Partition function of an Ising antiferromagnet on a random graph

Spins σ = ±1 on sites a to n have H = −ΣJσσ′ over 28 bonds.
J = −1: ac, ag, an, bc, be, bf, bg, bi, bj, bl, bn, ce, cj, de, dh, eh, ek, el, en, fh, fi, fk, fl, gi, gm, gn, jl, jm
Bound ln Z at kT = 2.

Bounds are rounded outwards (lower ones down, upper ones up), and the gaps between them come from the printed numbers.

As a trial state, keep only the tree ac, bg, ce, de, ek, el, en, fh, fi, fk, gm, jl, jm. Correlations multiply along it, with t = tanh(1/2) = 0.4621, so the other bonds' J⟨σσ⟩ are: ag via celjm, −t⁶; an via ce, t³; bc via gmjle, −t⁶; be via gmjl, t⁵; bf via gmjlek, t⁷; bi via gmjlekf, −t⁸; bj via gm, t³; bl via gmj, −t⁴; bn via gmjle, −t⁶; cj via el, t³; dh via ekf, −t⁴; eh via kf, t³; fl via ke, t³; gi via mjlekf, t⁷; gn via mjle, t⁵. Gibbs–Bogoliubov adds (5t³ − 2t⁴ + 2t⁵ − 3t⁶ + 2t⁷ − t⁸)/T to 14 ln 2 + 13 ln cosh(1/2), so ln Z ≥ 11.476. Retuning the tree's correlations gives 11.638, with el moving most, to −0.78.

If a random tree contains each bond with probability ρ, then H is the mean of tree models with couplings J/ρ, and convexity bounds ln Z from above. With the three trees
ag, bc, bf, bg, bn, ce, cj, dh, ek, fh, fi, fl, jm
ac, be, bg, bi, bj, bl, cj, dh, eh, fi, fk, gm, gn
ag, an, bc, bf, bl, de, ek, el, en, fh, gi, gm, jl
equally likely, ln Z ≤ 14 ln 2 + (17/3) ln cosh(3/2) + (22/3) ln cosh(3/4) ≤ 16.446. Over all 1,058,506 spanning trees, ρ is the effective resistance: it runs from about 0.29 on be to about 0.63 on gm. The unrounded values give 16.242.

Any n sites can hold Σρ ≤ n − 1, and within that limit the best ρ evens out |J|/ρ. Taking the densest part each time, and then contracting it, gives the bonds among a, b, c, e, f, g, i, j, l, n, with Σ|J| = 20 for nine tree bonds; then the rest, with Σ|J| = 8 for four tree bonds. So ln Z ≤ 14 ln 2 + 9 ln cosh(10/9) + 4 ln cosh(1) ≤ 16.127, whatever the signs.

Splitting Z by the relative signs of some spins merges them into one, which feels the sum of their fields. Each line bounds one branch's ln Z with its own best ρ, after any constant ΣJσσ′/T among the merged spins.
b = e: field −2c − d − f − g − h − i − j − k − 2l − 2n; −1/2 + 13 ln 2 + 8 ln cosh(19/16) + 4 ln cosh(1) ≤ 14.913
b = −e: field d − f − g + h − i − j + k; 1/2 + 13 ln 2 + 6 ln cosh(11/12) + 6 ln cosh(5/6) ≤ 13.622
b = e = f: field −2c − d − g − 2h − 2i − j − 2k − 3l − 2n; −1 + 12 ln 2 + ln cosh(3/2) + 6 ln cosh(5/4) + 4 ln cosh(1) ≤ 13.7228
b = e = −f: field −2c − d − g − j − l − 2n; 12 ln 2 + 4 ln cosh(9/8) + 3 ln cosh(1) + 3 ln cosh(1/2) ≤ 12.1077
b = −e = f: field d − g − 2i − j − l; 12 ln 2 + 2 ln cosh(1) + 6 ln cosh(5/6) + 2 ln cosh(1/2) ≤ 11.3048
b = −e = −f: field d − g + 2h − j + 2k + l; 1 + 12 ln 2 + 3 ln cosh(1) + 7 ln cosh(11/14) + ln cosh(1/2) ≤ 12.7085
The table sums Z over these branches and those of further splits, giving each its own retuned tree for the lower bound. The spins are picked greedily for the upper bound, in an untimed search. Gaps are relative to ln Z − 14 ln 2, which by enumeration is 2.767.
spins merged | ln Z ≥ | ln Z ≤ | gap | time
be | 11.976 | 15.156 | 115% | 0.1 s
bef | 12.193 | 14.224 | 73% | 0.2 s
befj | 12.250 | 13.715 | 53% | 0.3 s
befjg | 12.350 | 13.218 | 31% | 0.5 s
befjga | 12.429 | 12.767 | 12% | 0.5 s
befjgad | 12.471 | 12.472 | 0.036% | 0.2 s

Of eleven rings of 3 bonds, all are frustrated; of 23 rings of 4 bonds, none is frustrated. Enumeration gives the levels −16 (×8), −14 (×40), −12 (×118), −10 (×332), … and ln Z = 12.471. Bethe's choice ρ = 1 gives 13.067, which the bounds already show to be too high. At other temperatures, without branching, ln Z is bounded as follows.
T | tree ≥ | exact | reweighted ≤
8 | 9.80 | 9.91 | 10.18
4 | 10.12 | 10.46 | 11.51
1 | 18.31 | 18.82 | 28.88
1/2 | 34.09 | 34.17 | 56.70